He⁺ in an anisotropic trap, m = 1: finding a lower bound with a short, complete proof

An electron moves at distance r from a charge 2 fixed at the origin, and at distance ρ from the z axis. A harmonic trap centred on the origin has frequency 2.5 along z and 0.8 across. E is the lowest level with angular momentum 1 about the z axis. In atomic units
  H = −∇²/2 + V, with V = −2/r + 8ρ²/25 + 25z²/8.
A large variational calculation gives a computed E, which guides the searches but is not used in the proofs. The task is to prove a lower bound without a basis set, and to find an upper bound.

The configurations are 0 ≤ ρ ≤ r, and V = −2/r + 25r²/8 − 561ρ²/200. The lowest state is unique and has no nodes beyond those that its symmetry forces, so it is χ times a function of r and ρ, where χ = x + iy. As ∇²χ = 0, ∇²(χf) = χΔf, where Δf = ∇²f + 2∇χ·∇f/χ. Then
  |∇r|² = 1, |∇ρ|² = 1, ∇r·∇ρ = ρ/r, Δr = 4/r, Δρ = 3/ρ.

The local energy of φ = χ exp(−S) is
  W = Hφ/φ = V + ΔS/2 − |∇S|²/2.
For any state ψ of this form, integration by parts gives ⟨ψ|H − W|ψ⟩ = ∫|∇ψ − ψ∇φ/φ|²/2 ≥ 0, so E ≥ inf W (Barta's inequality). Here S must be finite inside the region. It may have cusps, but no kink across a surface, which would add a delta function to W. To be checked by hand, the proof must be short, so allow at most 15 terms in the numerator of W minus a constant, as one fraction in r and ρ. Limits are for ε → 0⁺. Proved bounds are rounded outwards.

A beam search adds simple terms to S one at a time, within that limit, with constants sized from the variational calculation. At each step it keeps up to three forms of S, judged by their gap to the computed E and the length of the numerator, and in all it tries about 100. The steps below retrace the winning form, and show in hindsight that all but the last fall short of the final bound. Each new term is compared with others that are picked afterwards, from those that do clearly worse, or from the best few of those that are too long for the search.

Start with S = αr, for which
  W = 2(α − 1)/r − α²/2 + 25r²/8 − 561ρ²/200.
A search over simple configurations finds one that bounds inf W from above.
  At r = 1.2, ρ = 1.2 (perpendicular to the axis), W is W₁ = −α²/2 + 5α/3 − 2261/1875.
So inf W ≤ W₁ = 2059/11250 − (3α − 5)²/18. Whatever the coefficients, that is at most 0.19.

Some candidates for a term βf, with all the coefficients optimized (computed):
  f | terms in the numerator | best β | inf W
  r² | 5 | 0.26 | 0.43
  ρ³/r | 9 | −0.39 | 0.38
  ρ⁴/(0.5 + r)⁴ | 36 | −1.3 | 0.64
  ρ² | 5 | no gain (meaning under about 1% of what is left to gain)
  ρ | 6 | no gain
Another candidate within the limit, r² − ρ², does better at this step. But the winning form has f = r², for which Δf = 10, so that S = αr + βr² and
  W = 2(α − 1)/r + 5β + 25r²/8 − 561ρ²/200 − (α + 2βr)²/2.
A search over simple configurations finds a few that bound inf W from above.
  At r = ε, ρ = ε (at the origin, perpendicular to the axis), εW tends to C₁ = 2α − 2, which must not be negative.
  At r = 1.2, ρ = 1.2 (perpendicular to the axis), W is W₁ = −α²/2 − 12αβ/5 − 72β²/25 + 5α/3 + 5β − 2261/1875.
So inf W ≤ W₁ + 5C₁/24 = −α²/2 − 12αβ/5 − 72β²/25 + 25α/12 + 5β − 12169/7500, which is concave. Whatever the coefficients, that is at most 0.55.

Some candidates for a term γf, with all the coefficients optimized (computed):
  f | terms in the numerator | best γ | inf W
  ln(0.5 + ρ) | 15 | no gain
  ρ² | 6 | −0.61 | 1.02
  r²/(3 + r) | 13 | −0.64 | 0.48
  ρ⁴/(1 + r²) | 30 | −0.48 | 0.87
  ρ⁴/r² | 11 | −0.33 | 0.99
Another candidate within the limit, ρ³/r, does better at this step. But the winning form has f = ρ², for which Δf = 8, so that S = αr + βr² + γρ² and
  W = 2(α − 1)/r + 5β + 4γ + 25r²/8 − (400γ² + 561)ρ²/200 − (α + 2βr)²/2 − 2γρ²(α + 2βr)/r.

Some candidates for a term δf, with all the coefficients optimized (computed):
  f | terms in the numerator | best δ | inf W
  ρ²/r | 10 | 0.11 | 1.092
  ln(0.5 + ρ) | 17 | 0.23 | 1.137
  ρ | 9 | 0.19 | 1.111
  ln(3 + r²) | 14 | −0.53 | 1.021
The winning form has f = ρ, for which Δf = 3/ρ, so that S = αr + βr² + γρ² + δρ.
The optimum has α ≈ 0.854, β ≈ 1.02, γ ≈ −0.763 and δ ≈ 0.194. To leave room to round the coefficients, aim for E ≥ 1.1.

Round the coefficients to fractions one at a time, optimizing the rest again. Repeat with larger denominators, and keep the shortest proof found. With S = 43r/50 + 51r²/50 − 19ρ²/25 + 19ρ/100,
  ∂S/∂r = 43/50 + 51r/25
  ∂S/∂ρ = 19/100 − 38ρ/25
  ΔS = 86/(25r) + 57/(100ρ) + 103/25
Multiply W − 1.1 by D = 20000rρ, which is positive, one part at a time:
  D(V − 1.1) = −40000ρ − 22000rρ + 62500r³ρ − 56100rρ³
  DΔS/2 = 5700r + 34400ρ + 41200rρ
  D|∇S|²/2 = 4rρ(43 + 102r)² − 76ρ²(43 + 102r)(8ρ − 1) + 361rρ(8ρ − 1)²
    = 7757rρ + 3268ρ² + 35088r²ρ + 1976rρ² − 26144ρ³ + 41616r³ρ − 38912rρ³
  N = D(W − 1.1) = 5700r − 5600ρ + 11443rρ − 3268ρ² − 35088r²ρ − 1976rρ² + 26144ρ³ + 20884r³ρ − 17188rρ³
Put ρ = rv, with r ≥ 0 and 0 ≤ v ≤ 1. Then
  N = rN₁
  N₁ = 5700 − 5600v + 11443rv − 35088r²v − 3268rv² + 20884r³v − 1976r²v² + 26144r²v³ − 17188r³v³
    Its terms come closest to cancelling near r = 1.5, v = 1, so try simple squares, including some that are small there, and choose among them by linear programming:
    = 200v(1 + 79r)(1 − r)²(1 − v²) + 3200(1 − rv)²(1 − v²) + (200 + 47rv)(5 − 6v)²/2 + 2rv(325 + 87v)(3v − 2r)² + 50rv(1 − r)²(1 − v)(37 + 32v²) + 44rv(4v − 3r)² + 34r³v(1 − v) + v(1 − v)²(400 + 11r + 20r² + 6rv + 408r³ + 3192r³v)/2 + 2r²v + rv³/2 + 22r²v³ + 31rv⁴ + 4r³v⁴
In the final forms, every term is a product of squares and of factors that are nonnegative in the allowed ranges, so W ≥ 1.1 everywhere, and E ≥ 1.1.

For an upper bound, try ψ = χP exp(−S), with S = αr and P a polynomial. With the parameters optimized (computed), a constant polynomial gives 1.5849. Add up to three more terms, one at a time, for as long as each closes at least 5% of the gap to the computed E and leaves the working short.
For the first of them, eight candidates are tried. The best, and a few of those that do clearly worse, would give:
  r² − ρ²: 1.3673
  r²: 1.4280
  ρ²: 1.2829
  r: 1.4520
Keep ρ².
The other seven are tried for the next term, and are listed in the same way:
  r: 1.2675
  rρ²: 1.2633
  r²: 1.2791
  r³: 1.2551
  r⁴: 1.2441
Keep r⁴.
The other six are tried for the next term, and are listed in the same way:
  ρ⁴: 1.2434
  r² − ρ²: 1.2384
  r: 1.2312
Keep r.

Take S = 3r and P = 4 + 12ρ² − r⁴ + 4r. By the variational principle E ≤ ⟨WP² + |∇P|²/2⟩/⟨P²⟩, where ⟨X⟩ is the mean of X with weight |χ|² exp(−2S). Here
  W = V + ΔS/2 − |∇S|²/2 = 4/r − 9/2 + 25r²/8 − 561ρ²/200
  P² = 16 + 32r + 16r² + 96ρ² + 96rρ² − 8r⁴ + 144ρ⁴ − 8r⁵ − 24r⁴ρ² + r⁸
  |∇P|²/2 = 8 + 96ρ²/r + 288ρ² − 16r³ − 96r²ρ² + 8r⁶
Averaged over directions with weight |χ|², ρ² → 4r²/5, ρ⁴ → 24r⁴/35 and ρ⁶ → 64r⁶/105. The radial integral has the weight r⁴, with r from 0 to ∞. Every integrand is then a polynomial times an exponential, and ∫rⁿ exp(−kr) = n!/kⁿ⁺¹.
With the exact means, ⟨P²⟩ ≈ 246.401 and ⟨WP² + |∇P|²/2⟩ ≈ 303.901, which proves E ≤ 1.2334.

Together, 1.1 ≤ E ≤ 1.2334, a window of 0.1334.